Order of two Bloch levels at k = (1/2, 0, 1/2) in a body-centred orthorhombic lattice with space group I222

A particle in the infinite continuum has H = −∇² + V, with

V = 0.3 C₁ + 0.4 C₂ − 0.3 C₃
C₁ = cos x cos y
C₂ = cos y cos z
C₃ = sin 2x sin y sin z

The coordinates are the phases bᵢ·r of the conventional cell's reciprocal basis, so ∇² = ∂x² + 1.5∂y² + 2∂z², with energies in units of ħ²b₁²/2m. Reciprocal vectors G = (h, j, l) have integer entries with h + j + l even, and |G|² = h² + 1.5j² + 2l².

At Bloch vector k = (1/2, 0, 1/2), sector A is odd under (x, y, z) → (−x, y, −z). Sector B is even under (−x, y, −z). Bound their lowest levels, E_A and E_B, and Δ = E_B − E_A.

Bounds are rounded outwards (lower ones down, upper ones up), and each term in a sum's upper bound is rounded up. Percentages and bounds on Δ come from the printed numbers.

Term by term V ≥ −(0.3×1 + 0.4×1 + 0.3×1) = −1, and subdividing the cell proves V ≥ v = −0.701.

Sector A has symmetrized waves of kinetic energy 0.75, 2.25, 2.25, …, of which eight are needed.

function | kinetic energy t | mean square
f₁ = sin(x/2 + z/2) | 0.75 | 1/2
f₂ = sin(x/2 − z/2) cos y | 2.25 | 1/4
f₃ = sin(3x/2 + z/2) sin y | 4.25 | 1/4
f₄ = sin(3x/2 + z/2) cos y | 4.25 | 1/4
f₅ = sin(x/2 + 3z/2) cos y | 6.25 | 1/4
f₆ = sin(5x/2 − z/2) sin y | 8.25 | 1/4
f₇ = sin(3x/2 − 3z/2) sin y | 8.25 | 1/4
f₈ = sin(5x/2 + 3z/2) sin y | 12.25 | 1/4

C₁f₁ = −(1/2) f₂ + (1/2) f₄
C₂f₁ = (1/2) f₂ + (1/2) f₅
C₃f₁ = (1/4) f₃ + (1/4) f₆ − (1/4) f₇ − (1/4) f₈
Vf₁ = 0.05 f₂ − 0.075 f₃ + 0.15 f₄ + 0.2 f₅ − 0.075 f₆ + 0.075 f₇ + 0.075 f₈

So f₁ has energy θ = 0.75, and squared couplings (after normalization) w₂ = 0.05²/2 = 0.00125, w₃ = 0.075²/2 = 0.0028125, w₄ = 0.15²/2 = 0.01125, w₅ = 0.2²/2 = 0.02, w₆ = 0.075²/2 = 0.0028125, w₇ = 0.075²/2 = 0.0028125 and w₈ = 0.075²/2 = 0.0028125. W = V − v is nonnegative with mean 0.701 in f₁, so Cauchy–Schwarz gives W ≥ |Wf₁⟩⟨Wf₁|/⟨f₁, Wf₁⟩ (Aronszajn). This rank-one term lifts the lowest level of −∇² + v from 0.049 to at least E, for any E between that and the next level, 1.549, at which Σ w/(t + v − E) ≤ 0.701²/(E − 0.049) − 0.701. At E = 0.738 the left side is 0.00125/0.811 + 0.0140625/2.811 + 0.02/4.811 + 0.005625/6.811 + 0.0028125/10.811 ≤ 0.0016 + 0.0051 + 0.0042 + 0.0009 + 0.0003 = 0.0121 and the right is at least 0.0122, so E_A ≥ 0.738. V averages 0 in f₅, so f₁ + u f₅ has energy (0.75 + 0.2 u + 3.125 u²)/(1 + 0.5 u²), and u = −0.036 gives E_A ≤ 0.747.

Sector B starts at t = 0.75, 2.25, 2.25, …, of which eight are needed.

function | t | mean square
g₁ = cos(x/2 + z/2) | 0.75 | 1/2
g₂ = cos(x/2 − z/2) cos y | 2.25 | 1/4
g₃ = cos(3x/2 + z/2) cos y | 4.25 | 1/4
g₄ = cos(3x/2 + z/2) sin y | 4.25 | 1/4
g₅ = cos(x/2 + 3z/2) cos y | 6.25 | 1/4
g₆ = cos(5x/2 − z/2) sin y | 8.25 | 1/4
g₇ = cos(3x/2 − 3z/2) sin y | 8.25 | 1/4
g₈ = cos(5x/2 + 3z/2) sin y | 12.25 | 1/4

C₁g₁ = (1/2) g₂ + (1/2) g₃
C₂g₁ = (1/2) g₂ + (1/2) g₅
C₃g₁ = −(1/4) g₄ + (1/4) g₆ + (1/4) g₇ − (1/4) g₈
Vg₁ = 0.35 g₂ + 0.15 g₃ + 0.075 g₄ + 0.2 g₅ − 0.075 g₆ − 0.075 g₇ + 0.075 g₈

Here θ = 0.75, and w₂ = 0.35²/2 = 0.06125, w₃ = 0.15²/2 = 0.01125, w₄ = 0.075²/2 = 0.0028125, w₅ = 0.2²/2 = 0.02, w₆ = 0.075²/2 = 0.0028125, w₇ = 0.075²/2 = 0.0028125 and w₈ = 0.075²/2 = 0.0028125. Now W has mean 0.701, and E = 0.677 lies between 0.049 and 1.549. The sum is 0.06125/0.872 + 0.0140625/2.872 + 0.02/4.872 + 0.005625/6.872 + 0.0028125/10.872 ≤ 0.0703 + 0.0049 + 0.0042 + 0.0009 + 0.0003 = 0.0806, against 0.701²/0.628 − 0.701 ≥ 0.0814, so E_B ≥ 0.677. V averages 0 in g₂, so g₁ + u g₂ has energy (0.75 + 0.35 u + 1.125 u²)/(1 + 0.5 u²), and u = −0.23 gives E_B ≤ 0.711.

So far −0.07 ≤ Δ ≤ −0.027, which already puts B lower. Now let P project on a sector's n functions of least kinetic energy, listed above or not. Ritz's upper bound ignores the rest. Schur's lower bound keeps the couplings to them, but lowers V to −0.701 among them. Aronszajn's lowers W = V + 0.701 ≥ 0 to WP(PWP)⁻¹PW, and also bounds the second level, which Temple's inequality needs.

sector | n | Ritz (upper) | Schur | Aronszajn | Temple | (upper − best lower)/splitting | time
A | 1 | 0.750 | 0.738 | 0.738 | 0.695 | 31% | 4 ms
A | 3 | 0.750 | 0.738 | 0.739 | 0.715 | 28% | 4 ms
A | 7 | 0.7452 | 0.7398 | 0.7399 | 0.7257 | 14% | 4 ms
A | 17 | 0.74075 | 0.74047 | 0.74047 | 0.73877 | 0.71% | 5 ms
A | 41 | 0.7404972 | 0.7404959 | 0.7404959 | 0.7404817 | 0.0033% | 9 ms
A | 94 | 0.74049600 | 0.74049598 | 0.74049598 | 0.74049583 | 5.1×10⁻⁵% | 23 ms
B | 1 | 0.750 | 0.670 | 0.677 | 0.620 | 186% | 4 ms
B | 3 | 0.711 | 0.699 | 0.699 | 0.676 | 31% | 4 ms
B | 7 | 0.7061 | 0.7006 | 0.7007 | 0.6866 | 14% | 5 ms
B | 17 | 0.70159 | 0.70124 | 0.70124 | 0.69928 | 0.89% | 6 ms
B | 41 | 0.7012711 | 0.7012664 | 0.7012664 | 0.7012226 | 0.012% | 10 ms
B | 94 | 0.70126666 | 0.70126664 | 0.70126664 | 0.70126649 | 5.1×10⁻⁵% | 24 ms

Hence −0.03922936 ≤ Δ ≤ −0.03922932, and B is lower. Among all the levels at this k (uncertified), E_A is band 2 and E_B is band 1.

First-order perturbation theory gives Δ = 0, missing the splitting. Second order gives 0.75 − 0.00125/1.5 − 0.0140625/3.5 − 0.02/5.5 − 0.005625/7.5 − 0.0028125/11.5 ≈ 0.740518 for A, which is provably too high, by about 0.056% of |Δ|. For B it gives 0.75 − 0.06125/1.5 − 0.0140625/3.5 − 0.02/5.5 − 0.005625/7.5 − 0.0028125/11.5 ≈ 0.700518, which is provably too low, by about 1.9% of |Δ|.

Against E_A ≈ 0.740496, at n = 7 the Ritz value, 0.745133, is 0.004637 too high and the Schur bound, 0.739883, is 0.000613 too low. The omitted part of the state has mean kinetic energy 6.7 and mean potential −0.02 (uncertified), where the bound assumes −0.701. Giving every omitted function the least of their kinetic energies, 6.25, makes the Schur bound 0.739210, which multiplies its error by 2.1. Using the floor −1 instead makes the Schur bound 0.739562, which multiplies its error by 1.5.